A waveguide of width 4 with two bulges

x | 0 | 2 | 5 | 7 | 13 | 17 | 18 | 21
ceiling | 4 | 3 | 2 | 5 | 6 | 4 | 5 | 4
floor | 0 | 0 | 0 | 0 | 0 | 0 | 0 | 0

Two hard walls run straight between these heights, and level beyond them. Bound the eigenvalues λₙ of −∇² below the continuum.

Bounds are rounded outwards (lower ones down, upper ones up), and all levels with the potential V are rounded down. Gaps and percentages come from the printed numbers.

The continuum's edge is π²/16 = 0.6168503. A cross-section of width w costs at least V = π²/w², so the lowest level of −f″ + Vf is a lower bound. Trial states f(x) times the local transverse ground state instead see W = V + (π²(a² + ab + b²)/3 + (a − b)²/4)/w², where a and b are the floor's and ceiling's slopes. So every level of −f″ + Wf is an upper bound (Born–Huang).

x | w | a, b | Ww²
0 to 2 | 4 to 3 | 0, −1/2 | 13π²/12 + 1/16 = 10.75
2 to 5 | 3 to 2 | 0, −1/3 | 28π²/27 + 1/36 = 10.26
5 to 7 | 2 to 5 | 0, 3/2 | 7π²/4 + 9/16 = 17.83
7 to 13 | 5 to 6 | 0, 1/6 | 109π²/108 + 1/144 = 9.968
13 to 17 | 6 to 4 | 0, −1/2 | 13π²/12 + 1/16 = 10.75
17 to 18 | 4 to 5 | 0, 1 | 4π²/3 + 1/4 = 13.41
18 to 21 | 5 to 4 | 0, −1/3 | 28π²/27 + 1/36 = 10.26

At the energy edge − κ², the solution that decays on the left starts with f′/f = κ. By Sturm, a level lies lower exactly if f has a node or ends with f′/f < −κ. In unit steps, integrate with each step's least V at κ = 0.51, and with its largest W at κ = 0.44. The integration carries unrounded values.

to x | w there | least V | f′/f | largest W | f′/f
1 | 7/2 | 0.617 | 0.510 | 0.878 | 0.604
2 | 3 | 0.806 | 0.624 | 1.195 | 0.824
3 | 8/3 | 1.097 | 0.813 | 1.443 | 0.983
4 | 7/3 | 1.388 | 0.986 | 1.885 | 1.187
5 | 2 | 1.813 | 1.185 | 2.566 | 1.447
6 | 7/2 | 0.806 | 0.775 | 4.459 | 1.997
7 | 5 | 0.395 | 0.460 | 1.456 | 1.107
8 | 31/6 | 0.370 | 0.325 | 0.399 | 0.511
9 | 16/3 | 0.347 | 0.237 | 0.373 | 0.303
10 | 11/2 | 0.326 | 0.167 | 0.350 | 0.174
11 | 17/3 | 0.307 | 0.100 | 0.330 | 0.066
12 | 35/6 | 0.290 | 0.028 | 0.310 | −0.048
13 | 6 | 0.274 | −0.055 | 0.293 | −0.194
14 | 11/2 | 0.274 | −0.148 | 0.356 | −0.329
15 | 5 | 0.326 | −0.211 | 0.430 | −0.480
16 | 9/2 | 0.395 | −0.218 | 0.531 | −0.700
17 | 4 | 0.487 | −0.118 | 0.672 | −1.331
18 | 5 | 0.395 | −0.091 | 0.838 | node
19 | 14/3 | 0.395 | −0.059 | 0.471 | –
20 | 13/3 | 0.453 | 0.037 | 0.547 | –
21 | 4 | 0.526 | 0.190 | 0.641 | –

The first ends above −0.51 with no node, so no level is below 0.3567. The second has a node, so λ₁ ≤ 0.4233. These and finer steps give these levels, where with V only the first is a bound:

step | levels with V | with W
1 | 0.3612, 0.5050, 0.61346 | 0.4203
1/4 | 0.3758, 0.5353 | 0.4032, 0.5987
1/32 | 0.3803, 0.5447 | 0.3987, 0.5896

Cutting off a lead 1.5 widths down with a Robin wall of coefficient κ leaves a tail that costs at least its threshold minus κ². So λₙ is at least the smaller of that and the cut region's n-th level, which finite elements bound by Lehmann–Goerisch. The same functions, with tails that decay at the rate κ, give upper bounds. Binding is the edge minus the upper bound.

n | κ | lower | upper | binding/edge | gap/binding
1 | 0.4727 | 0.393346 | 0.393348 | 36.2% | 0.00089%
2 | 0.2165 | 0.569917 | 0.569945 | 7.60% | 0.060%

Neumann cuts at x = 0 and 21 leave level 3 at or above 0.6727, so exactly two levels lie below the edge. Of the binding energies of the first two, in steps of 1/32, V gives 106% and 154%, and W gives 98% and 58%.